Tangent bounds for a 2D quantum dot with 12 electrons (9 up, 3 down) at coupling 2

In the 2D continuum and in oscillator units, 12 electrons (9 up, 3 down) have H = Σ (pᵢ² + rᵢ²)/2 + Σ 2/rᵢⱼ, with 66 pairs. Bound the lowest energy E.

Final and intermediate bounds are rounded outwards (lower ones down, upper ones up), with their coefficients rounded in the safe direction. Gaps come from the printed bounds.

1. No repulsion. The shells hold 1, 2, 3, 3 up and 1, 2 down, with 19 quanta in all, so E ≥ 19 + 12 = 31.

2. One tangent. 1/r is convex in r², so 1/r ≥ 3/(2d) − r²/(2d³) for any d > 0, which leaves a solvable oscillator. The sum of rᵢⱼ² is the particle number times the sum of squared distances from the centre of mass, so only the relative modes soften, to a frequency Ω. Here Ω² = 1 − 24/d³ and the constant is 198/d. Filling shells, the relative modes give at least 30Ω. At and near the optimized d:
d = 2.9: Ω = √(1 − 24/2.9³) ≥ 0.1262 and E ≥ 1 + 30·0.1262 + 198/2.9 ≥ 73.06
d = 3.2: Ω = √(1 − 24/3.2³) ≥ 0.5172 and E ≥ 1 + 30·0.5172 + 198/3.2 ≥ 78.39
d = 4: Ω = √(1 − 24/4³) ≥ 0.7905 and E ≥ 1 + 30·0.7905 + 198/4 ≥ 74.21

3. A tangent for each kind of pair. Take d = 3.06 for the 27 ↑↓ pairs, 3.35 for the 36 ↑↑ pairs and 3 for the three ↓↓ pairs.
The ↑ and ↓ clouds oscillate against each other at √(1 − 24/3.06³) ≥ 0.4029.
Within ↑ there are at least 25 quanta with zero-point motion, at √(1 − 18/3.35³ − 6/3.06³) ≥ 0.5584.
Within ↓ there are at least 4 quanta with zero-point motion, at √(1 − 6/3³ − 18/3.06³) ≥ 0.3867.
E ≥ 1 + 0.4029 + 25·0.5584 + 4·0.3867 + 81/3.06 + 108/3.35 + 9/3 ≥ 78.61.

4. A determinant. Fill the unit oscillator's orbitals, labelled by right and left circular quanta: (0,0) (1,0) (0,1) (2,0) (1,1) (0,2) (3,0) (2,1) (0,3) for spin up; (0,0) (1,0) (0,1) for spin down. The pair distribution follows from the form factors ⟨a|e^(ik·r)|b⟩, quoted without e^(−x/2), where x = k²/2. Each mode contributes the Laguerre polynomial Lₙ(y) on the diagonal, and the squared modulus (m!/n!)y^(n−m)[Lₘ^(n−m)(y)]² between m < n quanta, with y = x/2.
The diagonal form factors sum to 12 − 19x/2 + 15x²/8 − 5x³/48, whose square is 144 − 228x + 541x²/4 − 305x³/8 + 1055x⁴/192 − 25x⁵/64 + 25x⁶/2304.
Exchange removes the sum of all squared moduli, 9 + 27x²/4 − 2x³ + 151x⁴/192 − 19x⁵/192 + 25x⁶/2304 (spin up) and 3 + x² (spin down).
Halving the rest, Σ⟨e^(ik·rᵢⱼ)⟩ = (66 − 114x + 255x²/4 − 289x³/16 + 113x⁴/48 − 7x⁵/48)e^(−x). By Fourier transformation, xʲe^(−x) adds to ⟨rˢ⟩ the Gaussian's value times (−s/2)(1 − s/2)…(j − 1 − s/2).
In Σ⟨1/rᵢⱼ⟩ the powers of x count as 1, 1/2, 3/4, 15/8, … times √(π/2), which gives (66 − 57 + 765/16 − 4335/128 + 3955/256 − 2205/512)·√(π/2) ≤ 42.723.
No particle can lose a quantum, so the centre of mass is in its ground state, and the relative motion has the oscillator energy 19 + 11 = 30, half of it kinetic.

5. The upper bound. Stretching only the relative coordinates by t gives ⟨H⟩ ≤ 1 + 15/t² + 15t² + 85.446/t. At t = 1.52, E ≤ 98.37.

Result: 78.61 ≤ E ≤ 98.37. Relative to the trial energy's rise above step 1, 67.37, the gaps are 29.7% (one tangent) and 29.3% (tangents by spin). The trial state's pairs have an rms distance of 1.52·√(12·30/66) ≈ 3.55 and a mean 1/r of 0.426, where step 2's tangent at d = 3.2 credits them with 0.276.

The single tangent and the same determinant at other couplings, with gaps relative to the upper bound's rise above 31:
Coupling 0.4: 41.817 ≤ 1 + 30·√(1 − 4.8/2.55³) + 39.6/2.55 ≤ E ≤ 1 + 15(1.13² + 1/1.13²) + 17.0892/1.13 ≤ 47.024, a gap of 32.5%
Coupling 1.2: 61.16 ≤ 1 + 30·√(1 − 14.4/2.9³) + 118.8/2.9 ≤ E ≤ 1 + 15(1.35² + 1/1.35²) + 51.2676/1.35 ≤ 74.55, a gap of 30.7%
Coupling 3: 97.92 ≤ 1 + 30·√(1 − 36/3.54³) + 297/3.54 ≤ E ≤ 1 + 15(1.7² + 1/1.7²) + 128.169/1.7 ≤ 124.94, a gap of 28.8%
Coupling 5: 132.57 ≤ 1 + 30·√(1 − 60/4.07³) + 495/4.07 ≤ E ≤ 1 + 15(1.97² + 1/1.97²) + 213.615/1.97 ≤ 171.52, a gap of 27.7%
Coupling 10: 205 ≤ 1 + 30·√(1 − 120/5³) + 990/5 ≤ E ≤ 1 + 15(2.45² + 1/2.45²) + 427.23/2.45 ≤ 267.92, a gap of 26.6%